Weighted clusters for the spin-1/2 Heisenberg model on the ruby lattice with centred hexagons, J = (−1, 0.5, 0.5)

Spins 1/2 sit on the infinite ruby lattice with centred hexagons. Its 2D cell has seven sites (A, B1 to B6), and B5(0,1) is B5 shifted by (0,1) cells. Each cell's 18 bonds form three symmetry classes:
class 1, J₁ = −1: B1–B2, B1–B3, B2–B3, B4–B5, B4–B6, B5–B6 (making triangles)
class 2, J₂ = 0.5: B1–B4, B1–B5(0,1), B2–B4(1,0), B2–B6(0,1), B3–B5(1,0), B3–B6 (making hexagons)
class 3, J₃ = 0.5: A–B1, A–B2(−1,0), A–B3(−1,1), A–B4, A–B5(0,1), A–B6(−1,1) (spokes, making six-arm stars)
H = Σ J Sᵢ·Sⱼ counts each bond once, with ħ = 1. Bound the ground-state energy per site, e.

Bounds are rounded outwards (lower ones down, upper ones up). Gaps and percentages come from the printed numbers.

Let c₁, c₂, c₃ be the means of ⟨S·S⟩ over each class. Then e = −(6/7)c₁ + (3/7)c₂ + (3/7)c₃. Adding angular momenta shows −c₁ ≥ −1/4 on a bond, 2c₂ ≥ −1 on a two-arm star (B1, B4, B5(0,1)) and c₂ + 2c₃ ≥ −3/4 on a triangle (A, B1, B4). Multiplying by 6/7, 3/28 and 3/14 and summing gives e ≥ −0.4822.

Any state bounds e from above. These repeat a unit along the given cell vectors, perhaps with commuting or disjoint gates on top, so that interval arithmetic can evaluate them on the infinite lattice.
optimized unit | repeated by | e ≤
seven unentangled spins | (1,0) (0,1) | −0.3348
seven spins with 18 commuting gates exp(−iθSᶻSᶻ), one a bond, in local axes | (1,0) (0,1) | −0.3619
two 14-site clusters | (2,0) (0,2) | −0.3639
one 14-site cluster joined by two 4-site and two 3-site gates | (1,0) (1,−2) | −0.3652

For Anderson's cluster bound, spread one cell's total couplings, −6 for c₁, 3 for c₂ and 3 for c₃, over the matching terms in a cluster, to make an operator W. Averaged over its symmetry copies, ⟨W⟩ = 7e in the ground state, so e ≥ λ/7 for its lowest eigenvalue λ. The weights can be tuned, and other terms added with weights that cancel over equivalent places, since neither changes that average. These are six of 49 clusters tried with tuned weights, each the best trade-off of bound and simplicity in its size range, except V, picked as a weaker contrast:
I, a class-3 bond with three of its seven neighbours and two further sites: A, B1, B6(−1,1), B4, B5(0,1), B6, B6(0,1)
II, A with its six neighbours and two further sites: A, B1, B4, B5(0,1), B6(−1,1), B2(−1,0), B3(−1,1), B2, B3
III, a class-3 bond with its seven neighbours and two further sites: A, B1, B6(−1,1), B4, B5(0,1), B2(−1,0), B3(−1,1), B2, B3, B3(−1,0), B2(−1,1)
IV, a class-3 bond with its seven neighbours and four further sites: A, B1, B6(−1,1), B4, B5(0,1), B2(−1,0), B3(−1,1), B2, B3, B3(−1,0), B2(−1,1), B1(−1,0), B1(−1,1)
V, B1 with its five neighbours and seven further sites: B1, A, B4, B5(0,1), B2, B3, B4(1,0), B5(1,0), B6(1,0), B6, B6(0,1), A(1,0), A(1,−1)
VI, B1 with its five neighbours and eight further sites: B1, A, B6(−1,1), B4, B5(0,1), B2, B3, B6, B6(0,1), A(1,0), A(1,−1), B4(1,0), B5(1,0), B6(1,0)

The table has certified lower bounds on e, with the number of free weights in brackets. The gap is from a row's best bound to the best trial state's energy, relative to that energy's magnitude, 0.3652.
cluster | sites | bonds by class | equal weights | tuned weights | added pair terms | added four-site terms | gap | seconds
I | 7 | 2+2+4 | −0.4946 | −0.4193 (2) | −0.4163 (3) | −0.4149 (4) | 14% | 0.1
II | 9 | 3+6+6 | −0.4207 | −0.4048 (6) | −0.4032 (10) | −0.4018 (53) | 10% | 0.7
III | 11 | 5+6+6 | −0.4064 | −0.3981 (7) | −0.3965 (17) | not run | 8.6% | 0.5
IV | 13 | 9+6+6 | −0.4044 | −0.3921 (2) | −0.3913 (3) | −0.3901 (11) | 6.8% | 3
V | 13 | 8+6+9 | −0.4502 | −0.3943 (10) | −0.3917 (28) | not run | 7.3% | 4
VI | 14 | 8+6+10 | −0.4577 | −0.3943 (11) | −0.3906 (31) | not run | 7.0% | 7
On IV, tuned weights close 31% of the gap from −0.4044, added pair terms 2.0% and added four-site terms 3.1%.

Number the sites of IV from 1 to 13. Each row's terms share its weight evenly.
for | terms | equal weight | mean in a ground state of that W | tuned weight
c₁ | 2–8, 2–9, 6–10, 6–12, 7–11, 7–13 | −4 | 0.232 | −7.551
c₁ | 8–9, 10–12, 11–13 | −2 | 0.250 | 1.551
c₂ | 2–4, 2–5, 3–6, 3–7, 4–6, 5–7 | 3 | −0.319 | 3
c₃ | 1–2, 1–6, 1–7 | 1.5 | 0.084 | 1.604
c₃ | 1–3, 1–4, 1–5 | 1.5 | −0.382 | 1.396
Equal weights let c₃ be −0.382 on 1–3 but 0.084 on the equivalent 1–2. Tuning gives these two terms the weights 0.47 and 0.53, and both means become −0.122 in a mixture of the tuned W's lowest states. For total Sᶻ = 1/2, 3/2, 5/2, 7/2, 9/2, W's lowest levels are −2.7445, −2.7445, −2.7445, −2.7445, −2.2806, and no other sector goes below the least of them. With these rounded weights, interval Cholesky factorization proves W ≥ −2.7445, so e ≥ −0.3921.

That optimum still tells apart operators that the lattice makes equivalent. Added terms equalize the set below.
added terms | mean beforehand | weight
S·S on 2–6, 2–7, 6–7 | 0.223 | 0.62
S·S on 3–4, 3–5, 4–5 | 0.209 | −0.62
The five earlier weights are now −7.52, 1.52, 3, 1.61, 1.39. With this rounding, W ≥ −2.7388, so e ≥ −0.3913, a gain of 0.0008.

The best lower bound is the table's entry for IV with added four-site terms, whose certificate isn't printed. So −0.3901 ≤ e ≤ −0.3652, which is 0.0304 to 0.0553 below the unentangled state's −0.3348. Diagonalizing 14 sites with periods (1,0) (1,−2) gives an uncertified −0.3961, which the lower bound rules out for the infinite lattice.
uncertified mean | optimum of cluster IV | best trial state | difference × coefficient in e
c₁ | 0.2368 | 0.2297 | 0.0061
c₂ | −0.3261 | −0.2884 | 0.0162
c₃ | −0.1104 | −0.1044 | 0.0026
The last column adds up to 0.0249, which is cluster IV's gap.

Retuning cluster IV, without added terms, at other values of J₂ gives these bounds, beside its uncertified means:
J₂ | e ≥ | c₁ | c₂ | c₃
−0.1 | −0.3708 | 0.24 | 0.25 | −0.33
0.1 | −0.3280 | 0.24 | 0.25 | −0.33
0.3 | −0.3457 | 0.24 | −0.21 | −0.19
0.7 | −0.4503 | 0.23 | −0.36 | −0.08
0.9 | −0.5138 | 0.23 | −0.38 | −0.06
1.3 | −0.6498 | 0.21 | −0.41 | −0.04
Used as a trial state at another J₂, the original ground state has energy e + ((6/7)c₂)(J₂ − 0.5), which can't be below that row's bound. Since e ≤ −0.3652, J₂ = 1.3 gives c₂ ≥ (−0.6498 + 0.3652)/(24/35) ≥ −0.416 and J₂ = 0.3 gives c₂ ≤ (−0.3457 + 0.3652)/(−6/35) ≤ −0.113.